Lower bounds from spin-reflection positivity for a 12-site piece of the triangular lattice in the attractive Hubbard model

The sites, with one orbital each, lie on a triangular grid:

         1
       2       3
 4   5   6   7   8
   9      10
        11  12

The 16 nearest-neighbour bonds are 1–2, 4–5–6–7–8, 10–11–12, 2–5, 2–6, 3–7, 3–8, 4–9, 5–9, 6–10, 7–10 and 10–12. The Hamiltonian is H = −t Σ hᵢⱼ + U Σ nᵢ↑nᵢ↓, where hᵢⱼ = Σσ (c†ᵢσ cⱼσ + h.c.) hops along a bond. Here t = 1 and U = −4, so energies are in units of t.

E(N) is the lowest energy of this finite lattice model with N electrons. We certify E(14) and its even neighbours.

Bounds are rounded outwards (lower ones down, upper ones up), unless marked ≈. Differences and percentages come from the printed numbers, and errors marked < are rounded up.

Every multiplet of 14 electrons has a state with seven of each spin. Its amplitudes form a 792×792 matrix W, indexed by the up and down occupations a and b. H acts as L(W) = TW + WT + D∘W, where T is the one-body operator for seven spinless fermions, ∘ multiplies entries and D(a, b) = −4a·b. So D is minus a Gram matrix.

Replacing a Hermitian W by |W| can't raise that term and changes no other, so some lowest state has W₀ ⪰ 0 (Lieb). If W ≻ 0 and L(W) ⪰ eW, then E(14) tr(W₀W) = tr(W₀L(W)) ≥ e tr(W₀W). This matrix form of Barta's bound needs only 792×792 factorizations for 627,264 amplitudes. The one-electron levels are −3.108, −2.302, −1.732, −1.209, −0.384, 0.489, 1 (three times), 1.669, 1.732 and 1.845. W = 1 has L(W) = 2T − 28, so the lowest seven give e ≈ 2×(−7.246) − 28 = −42.492. The best determinant found gives −33.59020 and a converged Lanczos vector −35.39601. Errors below are measured from the latter, as shares of the correlation energy between the two, 1.80581.

The matrix exp(−βT) is a number-projected BCS state, and multiplying its entries by exp(−gD), a Gutzwiller factor, keeps it positive. With tr W² = 1 and δ = 10⁻⁷ added to the diagonal, the largest e and the Rayleigh quotient bracket E(14) (a dash is below −100):

β | g = 0 | g = 0.05 | g = 0.1 | g = 0.2 | g = 0.3
0.3 | [−37.1, −34.0] | [−37.7, −33.5] | [−38.3, −32.9] | [−39.4, −31.7] | [−40.2, −30.6]
0.5 | [−61, −34.66] | [−36.27, −34.69] | [−36.9, −34.3] | [−38.1, −33.2] | [−39.2, −31.8]
0.7 | [–, −34.44] | [−49, −34.91] | [−35.99, −34.95] | [−37.3, −34.1] | [−38.5, −32.7]
1.5 | [–, −33.3] | [−82, −34.44] | [−47, −35.05] | [−37.3, −35.04] | [−37.5, −33.9]
3 | [–, −32.8] | [−93, −33.9] | [−58, −34.72] | [−56, −35.03] | [−57, −34.1]
10 | [–, −32.5] | [–, −33.7] | [–, −34.52] | [–, −34.92] | [–, −34.1]

The best lower bound here, at β = 0.7 and g = 0.1, errs by 33%, and the best upper bound, at β = 1.5 and g = 0.1, by 19%. The latter state's own lower bound is worse than that of W = 1. Lanczos vectors grown from W = 1 needn't be positive, so δ is tuned for their lower bounds.

steps | least eigenvalue of W | δ | E(14) ≥ | error | E(14) ≤ | error
4 | −0.02 | 0.1 | −38.65 | 180% | −34.421 | 54%
8 | −0.007 | 0.03 | −36.71 | 73% | −35.227 | 9.4%
12 | −0.001 | 0.03 | −38.22 | 156% | −35.365 | 1.7%
16 | −8×10⁻⁴ | 0.003 | −37.40 | 111% | −35.3899 | 0.34%
24 | −2×10⁻⁵ | 0.001 | −35.84 | 25% | −35.39519 | 0.045%
32 | −4×10⁻⁵ | 3×10⁻⁴ | −35.92 | 29% | −35.39553 | 0.027%
48 | 9×10⁻⁷ | 10⁻⁴ | −35.475 | 4.4% | −35.39601 | <0.0006%

After 124 Lanczos steps, W's eigenvalues begin 0.446, 0.446, 0.332, 0.234 and 0.192. With δ = 10⁻⁹ it proves −35.39602 ≤ E(14) ≤ −35.39601, in 6.8 s. Other sectors go the same way.

N | size of W | free electrons | E(N) ≥ | E(N) ≤ | E(N) − E(N − 2)
8 | 495 | −16.702 | −24.6473 | −24.6472 | –
10 | 792 | −17.470 | −28.9205 | −28.9204 | [−4.2733, −4.2731]
12 | 924 | −16.492 | −32.3324 | −32.3323 | [−3.4120, −3.4118]
14 | 792 | −14.492 | −35.3961 | −35.3960 | [−3.0638, −3.0636]
16 | 495 | −12.492 | −38.4187 | −38.4186 | [−3.0227, −3.0225]
18 | 220 | −10.492 | −41.4024 | −41.4023 | [−2.9838, −2.9836]

So at N = 14 the next pair costs 0.0409 to 0.0413 more than the last, against 0.000 for free electrons.